Two-dimensional H₂⁺ at a bond length of 0.4 in an elliptical cavity, odd in z: finding a lower bound with a short, complete proof

An electron moves in the xz plane around two fixed nuclei on the z axis: A, of charge 1, at z = −0.2, and B, of charge 1, at z = 0.2. Its distances are a from A and b from B. A hard wall confines it to a + b ≤ 0.6. E is the lowest level that is odd in z. In atomic units, without the constant Coulomb energy between A and B,
  H = −∇²/2 + V, with V = −1/a − 1/b.
A large variational calculation gives E ≈ 77.9584 (computed). The task is to prove a lower bound without a basis set.

Use the elliptic coordinates λ = 5(a + b)/2 and μ = 5(a − b)/2, and let p = λ² − μ², so that 1 ≤ λ ≤ 3/2, −1 ≤ μ ≤ 1 and V = −10λ/p. The lowest state is unique and has no nodes beyond those that its symmetry forces, so it is χ times a function of λ and μ that is even in μ, where χ = z. As ∇²χ = 0, ∇²(χf) = χΔf, where Δf = ∇²f + 2∇χ·∇f/χ. Then
  |∇λ|² = 25(λ² − 1)/p, |∇μ|² = 25(1 − μ²)/p, ∇λ·∇μ = 0, Δλ = 75λ/p − 50/(λp), Δμ = 50/(μp) − 75μ/p.

The local energy of φ = χ exp(−S) is
  W = Hφ/φ = V + ΔS/2 − |∇S|²/2.
For any state ψ of this form, integration by parts gives ⟨ψ|H − W|ψ⟩ = ∫|∇ψ − ψ∇φ/φ|²/2 ≥ 0, so E ≥ inf W (Barta's inequality). Here S must be finite inside the region. It may have cusps, but no kink across a line, which would add a delta function to W. To be checked by hand, the proof must be short, so allow at most 25 terms in the numerator of W minus a constant, as one fraction in λ and μ. Limits are for ε → 0⁺. Proved bounds are rounded outwards.

A beam search adds simple terms to S one at a time, within that limit, with constants sized from the variational calculation. At each step it keeps up to three forms of S, judged by their gap to the computed E and the length of the numerator, and in all it tries about 45. The steps below retrace the winning form, and show in hindsight that all but the last fall short of the final bound. Each new term is compared with others that are picked afterwards, from those that do clearly worse, or from the best few of those that are too long for the search.

Start with S = αλ + β ln(1.5 − λ), for which
  W = −25α/(λp) + 5(15α − 4)λ/(2p) + 25β/(λp(1.5 − λ)) − 75βλ/(2p(1.5 − λ)) − 25β(λ² − 1)/(2p(1.5 − λ)²) − 25(α − β/(1.5 − λ))²(λ² − 1)/(2p).
A search over simple configurations finds a few that bound inf W from above.
  At λ = 1.4, μ = 1 (on the axis, 0.080 from B), W is W₁ = −25α²/2 + 250αβ − 1250β² + 12125α/336 − 270625β/168 − 175/12.
  At λ = 1, μ = 0 (between A and B, in the midplane), W is W₂ = 25α/2 − 25β − 10.
So inf W ≤ 2W₁/27 + 25W₂/27 = −25α²/27 + 500αβ/27 − 2500β²/27 + 64625α/4536 − 323125β/2268 − 1675/162, which is concave. Whatever the coefficients, that is at most 45.

Some candidates for a term γf, with all the coefficients optimized (computed):
  f | terms in the numerator | best γ | inf W
  λμ² | 17 | 0.71 | 68
  ln(2 + λ + μ) + ln(2 + λ − μ) | 27 | −5.4 | 66
  ln(2 + λ² − μ²) | 27 | −1.6 | 60
  ln(2 + μ) + ln(2 − μ) | 21 | −2.7 | 73
  ln(λ² + μ²) | 23 | 1.0 | 60
The winning form has f = ln(2 + μ) + ln(2 − μ), for which Δf = −50(12 − 17μ² + 2μ⁴)/((λ² − μ²)(μ² − 4)²), so that S = αλ + β ln(1.5 − λ) + γ(ln(2 + μ) + ln(2 − μ)).
A search over simple configurations finds a few that bound inf W from above.
  At λ = 1.5 − ε, μ = 1 (at the wall, on the axis, 0.10 from B), ε²W tends to C₁ = −25β²/2 − 25β/2, which must not be negative.
  At λ = 1.1, μ = 1 (on the axis, 0.020 from B), W is W₁ = −25α²/2 + 125αβ/2 − 625β²/8 + 20375α/231 − 551875β/1848 + 2500γ/63 − 1100/21.
  At λ = 1.1, μ = 0.5 (0.12 from B), W is W₂ = −175α²/64 + 875αβ/64 − 4375β²/256 − 25γ²/36 + 20375α/1056 − 551875β/8448 − 175γ/12 − 275/24.
So inf W ≤ W₁/5 + 4W₂/5 + 5C₁/2 = −75α²/16 + 375αβ/16 − 3875β²/64 − 5γ²/9 + 20375α/616 − 705875β/4928 − 235γ/63 − 275/14, which is concave. Whatever the coefficients, that is at most 74.3.

Some candidates for a term δf, with all the coefficients optimized (computed):
  f | terms in the numerator | best δ | inf W
  ln(λ) | 24 | −1.1 | 76.6
  λ² | 27 | 0.46 | 77.2
  ln(2 − λ) | 29 | −0.83 | 77.1
The winning form has f = ln(λ), for which Δf = 25(2 − 1/λ²)/p, so that S = αλ + β ln(1.5 − λ) + γ(ln(2 + μ) + ln(2 − μ)) + δ ln(λ).
The optimum has α ≈ 1.76, β ≈ −1.00, γ ≈ −2.82 and δ ≈ −1.06. To leave room to round the coefficients, aim for E ≥ 76.4.

Round the coefficients to fractions one at a time, optimizing the rest again. Repeat with larger denominators, and keep the shortest proof found. With S = 1.7λ − ln(1.5 − λ) − 2.82(ln(2 + μ) + ln(2 − μ)) − ln(λ),
  p(V − 76.4) = −10λ − 76.4λ² + 76.4μ²
  pΔS/2 = 12.5/λ² − 42.5/λ − 25 + 63.75λ − 25/(λ(1.5 − λ)) + 37.5λ/(1.5 − λ) − 12.5/(1.5 − λ)² + 12.5λ²/(1.5 − λ)² − 70.5/(μ(2 + μ)) + 105.75μ/(2 + μ) + 35.25(1 − μ²)/(2 + μ)² + 70.5/(μ(2 − μ)) − 105.75μ/(2 − μ) + 35.25(1 − μ²)/(2 − μ)²
  p|∇S|²/2 = 12.5(λ² − 1)(−1/λ + 1.7 + 1/(1.5 − λ))² + 12.5(1 − μ²)(2.82/(2 − μ) − 2.82/(2 + μ))²
The variables separate, as p(W − 76.4) = F + G with
  F = 25/λ² − 85/λ − 1.375 + 96.25λ − 112.525λ² − 50/(λ(1.5 − λ)) + 42.5/(1.5 − λ) + 62.5λ/(1.5 − λ) − 42.5λ²/(1.5 − λ)
  G = 76.4μ² − 70.5/(μ(2 + μ)) + 105.75μ/(2 + μ) + 35.25(1 − μ²)/(2 + μ)² + 70.5/(μ(2 − μ)) − 105.75μ/(2 − μ) + 35.25(1 − μ²)/(2 − μ)² − 12.5(1 − μ²)(2.82/(2 − μ) − 2.82/(2 + μ))²
Numerically, F is lowest near λ = 1.00, at −52.650, and G near μ = 0.92, at 52.690. As p > 0, it is enough to prove F ≥ −52.67 and G ≥ 52.67.
Clearing the denominators of F,
  N = 200λ²(3 − 2λ)(52.67 + F) = 15000 − 81000λ + 81777λ² + 62232λ³ − 123015λ⁴ + 45010λ⁵
Put λ = 3/2 − v/2, with 0 ≤ v ≤ 1. Then
  16N = 105000 − 504081v + 880824v² − 673734v³ + 214560v⁴ − 22505v⁵ = 2560(1 − v)²(5 − 8v)² + (1 − v)(1629 + 352v²)(5 − 8v)² + 2(1 − v)(133 + 15v + 19v²) + 9 + 32v⁴ + 23v⁵
Clearing the denominators of G,
  M = 100(4 − μ²)²(G − 52.67) = 328 + 4764μ² − 12525μ⁴ + 7640μ⁶
Using the symmetry, take 0 ≤ μ ≤ 1. Then
  M = 328 + 4764μ² − 12525μ⁴ + 7640μ⁶
    Its terms come closest to cancelling near μ² = 0.85, so try simple squares, including some that are small there, and choose among them by linear programming:
    = 202μ²(5 − 6μ²)² + 3(1 − μ²)²(109 + 122μ²) + 1 + 2μ² + 2μ⁶
In the final forms, every term is a product of squares and of factors that are nonnegative in the allowed ranges, so W ≥ 76.4 everywhere, and E ≥ 76.4.